Seven quantum particles joined as a network of 14 bonds: bounds from springs

Seven distinguishable particles of mass 1 move in the two-dimensional continuum at zero total momentum. They are bonded along 12, 13, 14, 15, 16, 17, 25, 36, 37, 46, 47, 56, 57, 67, and H = Σpᵢ²/2mᵢ + Σ_bonds v(r), with ħ = 1. Bound the ground-state energy E for v = −1/√r and v = r⁶.

Bounds are rounded outwards (lower ones down, upper ones up), and the constants in their formulas in the safe direction. Percentages come from the printed numbers.

If the kinetic energy is at least Σap², with each p conjugate to its bond, then E is at least the sum of the lowest levels e(a) of ap² + v. The naive split divides each particle's 1/2m equally among its bonds. Any springs kr²/2 on the bonds give a split that wastes nothing: if their ground state has ⟨r²⟩ = D on a bond, then a = kD²/2 and p = Σₗ⟨rₗ·r⟩pₗ/⟨r²⟩ (optimized Hall–Post). In the tables D, a and e are rounded down in turn, and sums count each bond of a row. For k = 1 the normal modes' z = ω² solve (z − 3)(z − 4)(z − 6)(z − 7)(z² − 8z + 11) = 0, and are 1.76, 3, 4, 6, 6.24, 7, so Σω = ΣD ≈ 12.65.
bonds | naive a | D | a
12 | 1/12 + 1/4 = 1/3 | 1.02953 | 0.52996
13, 14 | 1/12 + 1/6 = 1/4 | 0.91163 | 0.41553
15 | 1/12 + 1/8 = 5/24 | 0.84122 | 0.35382
16, 17 | 1/12 + 1/10 = 11/60 | 0.79534 | 0.31628
25 | 1/4 + 1/8 = 3/8 | 1.06135 | 0.56323
36, 37, 46, 47 | 1/6 + 1/10 = 4/15 | 0.92825 | 0.43082
56, 57 | 1/8 + 1/10 = 9/40 | 0.88851 | 0.39472
67 | 1/10 + 1/10 = 1/5 | 0.81649 | 0.33332

For v = −1/√r, scaling gives e(a) ≥ −0.645655/a^(1/3). The best springs obey k ∝ 1/D^(5/4), solved by iteration (0.06 s) and rounded.
bond | naive e | e at k = 1 | tuned k | D | a | e
12 | −0.932 | −0.7979 | 0.58 | 1.3073 | 0.4956 | −0.8159
13 (×2) | −1.025 | −0.8653 | 0.8 | 1.0098 | 0.4078 | −0.8707
15 | −1.090 | −0.9129 | 0.89 | 0.9271 | 0.3824 | −0.8896
16 (×2) | −1.137 | −0.9477 | 1 | 0.8433 | 0.3555 | −0.9115
25 | −0.896 | −0.7819 | 0.55 | 1.3622 | 0.5102 | −0.8081
36 (×4) | −1.004 | −0.8549 | 0.78 | 1.0288 | 0.4127 | −0.8673
56 (×2) | −1.062 | −0.8802 | 0.84 | 0.9690 | 0.3943 | −0.8805
67 | −1.105 | −0.9313 | 0.97 | 0.8654 | 0.3632 | −0.9050
Summing over bonds gives E ≥ −14.487 (naive), −12.2300 (k = 1) and −12.2132 (tuned k). Parabolas α + 0.277 kr²/2 that touch v lie above it, so envelope theory gives Σα + Σω ≤ −14.889 + 11.313 × √0.277, and E ≤ −8.934. A Gaussian with variances sD has ⟨H⟩ ≤ 2.8282/s − 14.412/s^(1/4), so E ≤ −11.717 at s = 0.724. Write it as exp(−ρ²/4s). Any function of this hyperradius ρ sees at most −0.94274∇² − 26.104/√ρ in 12 dimensions, the operator that reproduces those terms, so E ≤ −11.812.
Thus −12.2132 ≤ E ≤ −11.812. Relative to the best upper bound, the three splits fall short by 23%, 3.5% and 3.4%, and the envelope misses by 24%. Tuning the springs closes 4% of the gap left at k = 1.

For v = r⁶, scaling gives e(a) ≥ 2.60938 a^(3/4). The best springs obey k ∝ D², solved by iteration (0.06 s) and rounded.
bond | naive e | e at k = 1 | tuned k | D | a | e
12 | 1.144 | 1.6207 | 0.96 | 1.07036 | 0.54992 | 1.6663
13 (×2) | 0.922 | 1.3504 | 0.84 | 1.00200 | 0.42168 | 1.3654
15 | 0.804 | 1.1970 | 0.74 | 0.93705 | 0.32488 | 1.1228
16 (×2) | 0.731 | 1.1005 | 0.69 | 0.90484 | 0.28246 | 1.0110
25 | 1.250 | 1.6964 | 1 | 1.09115 | 0.59530 | 1.7684
36 (×4) | 0.968 | 1.3875 | 0.87 | 1.01442 | 0.44763 | 1.4279
56 (×2) | 0.852 | 1.2994 | 0.82 | 0.98791 | 0.40014 | 1.3127
67 | 0.780 | 1.1446 | 0.72 | 0.92351 | 0.30703 | 1.0762
Summing over bonds gives E ≥ 12.860 (naive), 18.7093 (k = 1) and 18.7235 (tuned k). Parabolas α + 2.67 kr²/2 that touch v lie below it, so envelope theory gives Σα + Σω ≥ −6.297 + 11.559 × √2.67, and E ≥ 12.590. A Gaussian with variances sD has ⟨H⟩ ≤ 2.8899/s + 659.22 s³, so E ≤ 19.709 at s = 0.196. Functions of its hyperradius see at most −0.96330∇² + 0.24525 ρ⁶ in 12 dimensions, so E ≤ 19.376.
Thus 18.7235 ≤ E ≤ 19.376. Relative to the best upper bound, the three splits fall short by 34%, 3.4% and 3.4%, and the envelope misses by 35%. Tuning the springs closes 2% of the gap left at k = 1.